Weighted clusters for the spin-1/2 Heisenberg model on a bond-depleted face-centred cubic lattice, J = (0.8, 1, −1)

Spins 1/2 sit on an infinite face-centred cubic lattice with 1/3 of its bonds removed. Its 3D cell has three sites (A, B1, B2), and B1(0,−1,0) is B1 shifted by (0,−1,0) cells. Each cell's twelve bonds form three symmetry classes:
class 1, J₁ = 0.8: A–B1, A–B1(0,−1,0), A–B1(1,−1,0), A–B2, A–B2(1,0,0), A–B2(1,−1,0) (making sheets)
class 2, J₂ = 1: B1–B2(0,0,1), B1–B2(1,0,1), B1–B2(0,1,1) (making sheets)
class 3, J₃ = −1: A–A(1,0,0), A–A(0,1,0), A–A(1,−1,0) (making sheets)
H = Σ J Sᵢ·Sⱼ counts each bond once, with ħ = 1. Bound the ground-state energy per site, e.

Bounds are rounded outwards (lower ones down, upper ones up). Unless stated otherwise, gaps and percentages come from the printed numbers.

Let c₁, c₂, c₃ be the means of ⟨S·S⟩ over each class. Then e = 1.6 c₁ + c₂ − c₃. Adding angular momenta shows −c₃ ≥ −1/4 on a bond, 6c₁ ≥ −2 on a six-arm star (A, B1, B2, B1(0,−1,0), B2(1,0,0), B1(1,−1,0), B2(1,−1,0)) and 3c₁ + 3c₂ ≥ −2 on a six-arm star (B1, A, A(0,1,0), B2(0,0,1), A(−1,1,0), B2(1,0,1), B2(0,1,1)). Multiplying by 1, 0.1 and 1/3 and summing gives e ≥ −1.1167.

Any state bounds e from above. These repeat a unit along the given cell vectors, perhaps with commuting or disjoint gates on top, so that interval arithmetic can evaluate them on the infinite lattice.
optimized unit | repeated by | e ≤
six unentangled spins | (1,0,0) (0,1,0) (0,0,2) | −0.9 + 10⁻⁶
six spins with 24 commuting gates exp(−iθSᶻSᶻ), one a bond, in local axes | (1,0,0) (0,1,0) (0,0,2) | −0.9988
one 6-site cluster | (1,0,0) (0,1,0) (0,0,2) | −0.9296
one 6-site cluster joined by one 4-site and one 2-site gate | (1,0,0) (0,1,0) (0,0,2) | −0.9566

For Anderson's cluster bound, spread one cell's total couplings, 4.8 for c₁, 3 for c₂ and −3 for c₃, over the matching terms in a cluster, to make an operator W. Averaged over its symmetry copies, ⟨W⟩ = 3e in the ground state, so e ≥ λ/3 for its lowest eigenvalue λ. The weights can be tuned, and other terms added with weights that cancel over equivalent places, since neither changes that average. These are six of 50 clusters tried with tuned weights, each the best trade-off of bound and simplicity in its size range, except V, picked as a weaker contrast:
I, B1 with five of its six neighbours: B1, A, A(0,1,0), A(−1,1,0), B2(0,0,1), B2(1,0,1)
II, B1 with its six neighbours and one further site: B1, A, A(0,1,0), A(−1,1,0), B2(0,1,1), A(−1,2,0), B2(0,0,1), B2(1,0,1)
III, B1 with its six neighbours and three further sites: B1, A, A(0,1,0), A(−1,1,0), B2(0,0,1), B2(1,0,1), B2(0,1,1), A(1,0,0), A(−1,0,0), A(−1,2,0)
IV, B1 with its six neighbours and six further sites: B1, A, A(0,1,0), A(−1,1,0), B2(0,0,1), B2(1,0,1), B2(0,1,1), A(0,0,1), A(0,1,1), A(−1,1,1), A(1,0,0), A(−1,0,0), A(−1,2,0)
V, a class-3 triangle with nine of its 22 neighbours and one further site: A, A(1,0,0), A(0,1,0), B1, B1(1,0,0), B1(1,−1,0), B2(1,0,1), A(1,1,0), A(1,−1,0), A(−1,1,0), B1(0,1,0), B1(0,−1,0), B1(2,−1,0)
VI, B1 with its six neighbours and seven further sites: B1, B2(0,0,1), B2(1,0,1), B2(0,1,1), A(0,0,1), A(0,1,1), A(−1,1,1), B1(0,0,1), A, A(0,1,0), A(−1,1,0), A(1,0,0), A(−1,0,0), A(−1,2,0)

The table has certified lower bounds on e, with the number of free weights in brackets. The gap is from a row's best bound to the best trial state's energy, relative to that energy's magnitude, 0.9988.
cluster | sites | bonds by class | equal weights | tuned weights | added pair terms | added four-site terms | gap | seconds
I | 6 | 3+2+3 | −1.1604 | −1.1604 (2) | −1.1604 (3) | −1.1604 (9) | 16% | <0.1
II | 8 | 3+3+5 | −1.1237 | −1.1094 (4) | −1.1094 (9) | −1.1085 (45) | 11% | 0.2
III | 10 | 3+3+9 | −1.1190 | −1.1027 (1) | −1.1027 (2) | −1.1026 (3) | 10% | 0.2
IV | 13 | 9+3+12 | −1.1781 | −1.0997 (3) | −1.0921 (7) | −1.0920 (55) | 9.3% | 6
V | 13 | 12+3+9 | −1.2062 | −1.1808 (3) | −1.1383 (6) | −1.1329 (26) | 13% | 3
VI | 14 | 12+3+12 | −1.1774 | −1.0978 (4) | −1.0868 (8) | not run | 8.8% | 3
On VI, tuned weights close 45% of the gap from −1.1774 and added pair terms 6.2%. The 10 sites of III beat the 13 of V by 0.0303.

Number the sites of VI from 1 to 14. Each row's terms share its weight evenly.
for | terms | equal weight | mean in a ground state of that W | tuned weight
c₁ | 1–9, 1–10, 1–11 | 1.2 | −0.209 | 4.23
c₁ | 2–5, 2–7, 3–5, 3–6, 4–6, 4–7 | 2.4 | −0.380 | 0.48
c₁ | 5–8, 6–8, 7–8 | 1.2 | −0.404 | 0.09
c₂ | 1–2, 1–3, 1–4 | 3 | −0.383 | 3
c₃ | 5–6, 5–7, 6–7 | −0.75 | 0.237 | 0.24
c₃ | 9–10, 9–11, 10–11 | −0.75 | 0.250 | 3.04
c₃ | 9–12, 9–13, 10–12, 10–14, 11–13, 11–14 | −1.5 | 0.246 | −6.28
Equal weights let c₁ be −0.404 on 5–8 but −0.209 on the equivalent 1–9. Tuning gives these two terms the weights 0.030 and 1.4, and both means become −0.342 in a mixture of the tuned W's lowest states. For total Sᶻ = 1, 2, 3, 4, 5, W's lowest levels are −3.2934, −3.2934, −3.2934, −3.2933, −3.1853, and no other sector goes below the least of them. With these rounded weights, interval Cholesky factorization proves W ≥ −3.2934, so e ≥ −1.0978.

That optimum still tells apart operators that the lattice makes equivalent. Added terms equalize the sets (a), (b) and (c) in turn.
set | added terms | mean just before its turn | weight
(a) | S·S on 1–5, 1–6, 1–7 | 0.225 | −1.86
(a) | S·S on 2–9, 2–11, 3–9, 3–10, 4–10, 4–11 | 0.241 | 1.46
(a) | S·S on 2–13, 3–12, 4–14 | 0.238 | 0.4
(b) | S·S on 1–12, 1–13, 1–14 | −0.224 | 1
(b) | S·S on 2–6, 3–7, 4–5 | −0.256 | −1
(c) | S·S on 5–10, 5–11, 6–9, 6–11, 7–9, 7–10 | −0.284 | −0.23
(c) | S·S on 5–12, 5–13, 6–12, 6–14, 7–13, 7–14 | −0.267 | 0.23
The seven earlier weights are now 3.72, 0.84, 0.24, 3, −3.91, 0.45, 0.46. With this rounding, W ≥ −3.2606, so e ≥ −1.0869, a gain of 0.0109. With unrounded weights, the three steps bring 66%, 25% and 9% of the gain. The table's −1.0868 comes from a separate certificate, with the weights tuned to seven decimals.

The best lower bound is the table's entry for VI with added pair terms, whose certificate isn't printed. So −1.0868 ≤ e ≤ −0.9988, which is 0.0988 to 0.1868 below the unentangled state's −0.9. Quantum Monte Carlo on 1200 sites at temperature 1/40 gives an uncertified −1.0114 ± 0.0002, 86% of the way from the lower bound to the upper.
uncertified mean | optimum of cluster VI | best trial state | difference × coefficient in e
c₁ | −0.3386 | −0.2800 | 0.0938
c₂ | −0.3049 | −0.3145 | −0.0096
c₃ | 0.2402 | 0.2363 | 0.0039
The last column adds up to 0.0881, which differs from cluster VI's gap of 0.0880 owing to rounding.

Retuning cluster IV, without added terms, at other values of J₁ gives these bounds, beside its uncertified means:
J₁ | e ≥ | c₁ | c₂ | c₃
0.2 | −0.7381 | −0.23 | −0.40 | 0.25
0.4 | −0.8425 | −0.29 | −0.36 | 0.24
0.6 | −0.9658 | −0.32 | −0.34 | 0.24
1 | −1.2407 | −0.36 | −0.29 | 0.24
1.2 | −1.3863 | −0.37 | −0.27 | 0.23
1.6 | −1.6865 | −0.38 | −0.24 | 0.23
Used as a trial state at another J₁, the original ground state has energy e + (2c₁)(J₁ − 0.8), which can't be below that row's bound. Since e ≤ −0.9988, J₁ = 1.6 gives c₁ ≥ (−1.6865 + 0.9988)/1.6 ≥ −0.430 and J₁ = 0.2 gives c₁ ≤ (−0.7381 + 0.9988)/(−1.2) ≤ −0.217.